Consistent marginals for a spin-½ Heisenberg strip with three sites, one triangle and two squares per cell

Each cell n ∈ ℤ has spins aₙ, bₙ and cₙ of length ½ (ħ = 1), and

H = Σₙ [aₙ·bₙ + 0.5 aₙ·cₙ + aₙ·bₙ₊₁ + bₙ·cₙ + bₙ·aₙ₊₁ + cₙ·aₙ₊₂].

Bound the ground-state energy per cell, e, by requiring a cluster's density matrix to look translation invariant.

Gaps and percentages come from the printed, rounded numbers, unless stated otherwise.

On the consecutive sites c₁, a₂, b₂, c₂, a₃, b₃ (written c₁…b₃), sharing each term equally among its copies gives

K = (1/2) (a₂·b₂ + a₃·b₃ + a₂·c₂) + a₂·b₃ + b₂·c₂ + b₂·a₃ + c₁·a₃,

whose translates add up to H. The sectors of K begin at −2.395 for total spin 0 (5 multiplets), −1.829 for 1 (9), −0.625 for 2 (5) and 1.375 for 3 (1). So e ≥ −2.395 (bounds are verified and rounded outwards). Averaged over translations, the true state has the same reduced density matrix (marginal) on c₁a₂b₂ and c₂a₃b₃, and minimizing ⟨K⟩ under that condition raises the bound to −2.262. To see what matters, each row below requires one more operator to have the same mean on all its copies in the cluster. Each was picked for its gain and simplicity, from up to 13 tried at that step.

operator | copies' means in the previous optimal density matrix | e ≥ | part of the full gain so far
cₙ·aₙ₊₁ | −0.09, 0.18 | −2.266 | 97%
aₙ·bₙ | 0.010, 0.059 | −2.262 | 100%

The multipliers of these conditions add terms that cancel between translates. Rounded, they give the certificate

K′ = 0.25 a₂·b₂ + 0.75 a₃·b₃ + 0.5 a₂·c₂ + a₂·b₃ + b₂·c₂ + b₂·a₃ + c₁·a₃ − c₁·a₂ + c₂·a₃.

The sectors of K′ begin at −2.263 for total spin 0, −1.930 for 1, −1.005 for 2 and 1.375 for 3. So e ≥ −2.263. The last row's −2.262 uses the multipliers before rounding, in a separate certificate.

On b₁…b₃, equal shares give −2.040, and equal marginals on b₁…b₂ and b₂…b₃ give −1.863.

operator | copies' means in the previous optimal density matrix | e ≥ | part of the full gain so far | lost if only this row is dropped (from unrounded values)
cₙ·aₙ₊₁ | −0.03, 0.16 | −1.986 | 31% | 4%
bₙ·cₙ | −0.23, −0.74 | −1.956 | 47% | 54%
bₙ·aₙ₊₁ | −0.16, −0.35 | −1.909 | 74% | 20%
bₙ·bₙ₊₁ | −0.15, 0.09 | −1.882 | 89% | 14%
cₙ·bₙ₊₁ | 0.06, 0.14 | −1.867 | 98% | 7%
(bₙ·cₙ)(aₙ₊₁·bₙ₊₁) | 0.06, −0.06 | −1.865 | 99% | 1%

Rounded, the multipliers of these conditions give

K″ = 0.5 a₂·b₂ + 0.5 a₃·b₃ + 0.5 a₂·c₂ + a₂·b₃ + 0.94 b₁·c₁ + 0.06 b₂·c₂ + 0.78 b₁·a₂ + 0.22 b₂·a₃ + c₁·a₃ − 0.08 c₁·a₂ + 0.08 c₂·a₃ − 0.32 b₁·b₂ + 0.32 b₂·b₃ − 0.24 c₁·b₂ + 0.24 c₂·b₃ + 0.1 (b₁·c₁)(a₂·b₂) − 0.1 (b₂·c₂)(a₃·b₃).

The sectors of K″ begin at −1.867004 for total spin ½, −1.865 for 3/2, −0.507 for 5/2 and 1.375 for 7/2. So e ≥ −1.868. The last row's −1.865 uses the multipliers before rounding, and the full −1.863 uses all the conditions, in separate certificates.

Matrix-product states of bond dimension χ give e ≤ −1.210 (χ = 2), −1.371 (χ = 4), −1.470 (χ = 8), −1.490 (χ = 16) and −1.501 (χ = 32). The best product state found has −0.958, so the correlation energy is about 0.543. The table's three lower bounds impose no condition, equal means for the terms of H, and equal marginals. The gap from the third to −1.501 is given relative to the correlation energy.

best cluster tried of each length | states | no condition | terms of H | marginals | gap | time
c₁…b₃ | 64 | −2.395 | −2.390 | −2.262 | 140% | 0.08 s
b₁…b₃ | 128 | −2.040 | −1.919 | −1.863 | 67% | 0.06 s
c₁…a₄ | 256 | −1.909 | −1.850 | −1.808 | 57% | 0.09 s
c₁…b₄ | 512 | −1.752 | −1.695 | −1.639 | 25% | 0.1 s
c₁…c₄ | 1024 | −1.830 | −1.691 | −1.608 | 20% | 0.3 s
b₁…c₄ | 2048 | −1.749 | −1.659 | −1.591 | 17% | 1 s
a₁…c₄ | 4096 | −1.883 | −1.638 | −1.568 | 12% | 8 s

Hence −1.568 ≤ e ≤ −1.501. The lower bound comes from the marginals on a₁…c₄, by a separate certificate that is not printed. On a₁…c₄, operators outside H close 51% of the gap left at −1.638.

uncertified mean | optimum on 6 spins | on 12 | trial state
aₙ·bₙ | 0.046 | 0.040 | 0.006
aₙ·cₙ | −0.050 | −0.200 | −0.160
aₙ·bₙ₊₁ | −0.744 | −0.388 | −0.361
bₙ·cₙ | −0.744 | −0.376 | −0.368
bₙ·aₙ₊₁ | −0.050 | −0.388 | −0.319
cₙ·aₙ₊₂ | −0.744 | −0.356 | −0.379
cₙ·aₙ₊₁ | 0.046 | 0.168 | 0.124

The optimum has entropy under 0.01 bits on c₁…b₃ but 2.98 on c₁a₂b₂, a drop that no translation-invariant state can have. On a₁…c₄ the drop is 2.4 bits.

With coefficient g on O = aₙ·bₙ + aₙ·bₙ₊₁ + bₙ·cₙ + bₙ·aₙ₊₁ + cₙ·aₙ₊₂, equal marginals within c₁…c₄ and freshly optimized trial states with χ ≤ 16 give:

g | e ≥ | e ≤ | product state | gap | ⟨O⟩ at the optimum | in the trial state
0.25 | −0.521 | −0.500 | −0.323 | 12% | −1.148 | −1.027
0.5 | −0.853 | −0.803 | −0.531 | 18% | −1.432 | −1.314
1 | −1.608 | −1.490 | −0.958 | 22% | −1.555 | −1.406
1.5 | −2.394 | −2.199 | −1.421 | 25% | −1.582 | −1.427
2 | −3.187 | −2.915 | −1.905 | 27% | −1.591 | −1.435